Moments of a positive wave function for a quartic-plus-sextic potential on the line

(a) A particle on the line has H = −d²/dx² + V with V = x⁶/4 + x⁴ (ħ²/2m = 1). E₀ is its lowest energy. Enclose E₀ by the method of Handy and Bessis, with no trial state.
(b) E₀ is its lowest energy among odd states. The rest is as in (a).

Bounds are rounded outwards (lower ones down, upper ones up). Gaps and percentages come from the rounded numbers as printed.

(a) The ground state has no node, so work among even states. By symmetry all formulas are written for x > 0.

The lowest eigenfunction ψ is positive, so μₙ = (x²ⁿ e^(−x⁴/8 − x²/2), ψ) are moments of a positive measure; set μ₀ = 1. Moving H onto the test function gives Eμₙ = (H(x²ⁿ e^(−x⁴/8 − x²/2)), ψ), which fixes each next moment.

Eμ₀ = μ₀ + μ₁/2 gives μ₁ = 2E − 2. Now μ₁ ≥ 0, that is E ≥ 1.

Eμ₁ = −2μ₀ + 5μ₁ + 5μ₂/2 gives μ₂ = (4E² − 24E + 24)/5. By Cauchy–Schwarz, μ₀μ₂ − μ₁² ≥ 0, that is −4E² + 4E + 1 ≥ 0. Its real zeros are near −0.207 and 1.20711. It is negative for E ≥ 1.208, so E₀ < 1.208.

Eμ₂ = −12μ₁ + 9μ₂ + 9μ₃/2 gives μ₃ = (8E³ − 120E² + 720E − 672)/45. By Cauchy–Schwarz, μ₁μ₃ − μ₂² ≥ 0, that is −4E⁴ + 28E³ + 93E² − 222E + 96 ≥ 0. Its real zeros are near −3.72, 0.622, 1.158979 and 8.94. It is negative on [1, 1.1589], so E₀ > 1.1589.

Eμ₃ = −30μ₂ + 13μ₃ + 13μ₄/2 gives μ₄ = (16E⁴ − 448E³ + 6720E² − 33024E + 30432)/585. By Cauchy–Schwarz, μ₂μ₄ − μ₃² ≥ 0, that is −4E⁶ + 84E⁵ + 81E⁴ − 5484E³ + 13194E² − 17604E + 10980 ≥ 0. Its real zeros are near −8.28, 1.168377, 8.22 and 18.6. It is negative on [1.1684, 1.208], so E₀ < 1.1684.

So 1.1589 ≤ E₀ ≤ 1.1684, a gap of 0.81% of the zero-point energy. Numerically (uncertified) E₀ ≈ 1.16621. On the same scale the lower bounds 1.0000 and 1.1589 miss it by 14% and 0.63%, and the upper bounds 1.2080 and 1.1684 by 3.6% and 0.19%.

(b) Writing ψ = xf(|x|) makes f a radial function in 3 dimensions, with ∇²f = f″ + 2f′/x and weight x². Below, x stands for |x|.

The lowest eigenfunction f is positive, so μₙ = (x²ⁿ e^(−x⁴/8 − x²/2), f) are moments of a positive measure; set μ₀ = 1. Moving H onto the test function gives Eμₙ = (H(x²ⁿ e^(−x⁴/8 − x²/2)), f), which fixes each next moment.

Eμ₀ = 3μ₀ + 3μ₁/2 gives μ₁ = (2E − 6)/3. Now μ₁ ≥ 0, that is E ≥ 3.

Eμ₁ = −6μ₀ + 7μ₁ + 7μ₂/2 gives μ₂ = (4E² − 40E + 120)/21. By Cauchy–Schwarz, μ₀μ₂ − μ₁² ≥ 0, that is −4E² + 12E + 27 ≥ 0. Its real zeros are near −1.50 and 4.5000. It is negative for E ≥ 4.51, so E₀ < 4.51.

Eμ₂ = −20μ₁ + 11μ₂ + 11μ₃/2 gives μ₃ = (8E³ − 168E² + 1680E − 4320)/231. By Cauchy–Schwarz, μ₁μ₃ − μ₂² ≥ 0, that is −4E⁴ + 52E³ + 151E² − 1590E + 1440 ≥ 0. Its real zeros are near −6.00, 1.04, 4.17283 and 13.8. It is negative on [3, 4.172], so E₀ > 4.172.

Eμ₃ = −42μ₂ + 15μ₃ + 15μ₄/2 gives μ₄ = (16E⁴ − 576E³ + 12096E² − 96000E + 240480)/3465. By Cauchy–Schwarz, μ₂μ₄ − μ₃² ≥ 0, that is −4E⁶ + 124E⁵ − 309E⁴ − 12540E³ + 73110E² − 231300E + 585900 ≥ 0. Its real zeros are near −10.6, 4.28841, 12.8 and 23.1. It is negative on [4.289, 4.51], so E₀ < 4.289.

So 4.172 ≤ E₀ ≤ 4.289, a gap of 2.8% of the height above the bottom of the well. Numerically (uncertified) E₀ ≈ 4.2529. On the same scale the lower bounds 3.000 and 4.172 miss it by 29% and 1.9%, and the upper bounds 4.510 and 4.289 by 6.0% and 0.85%.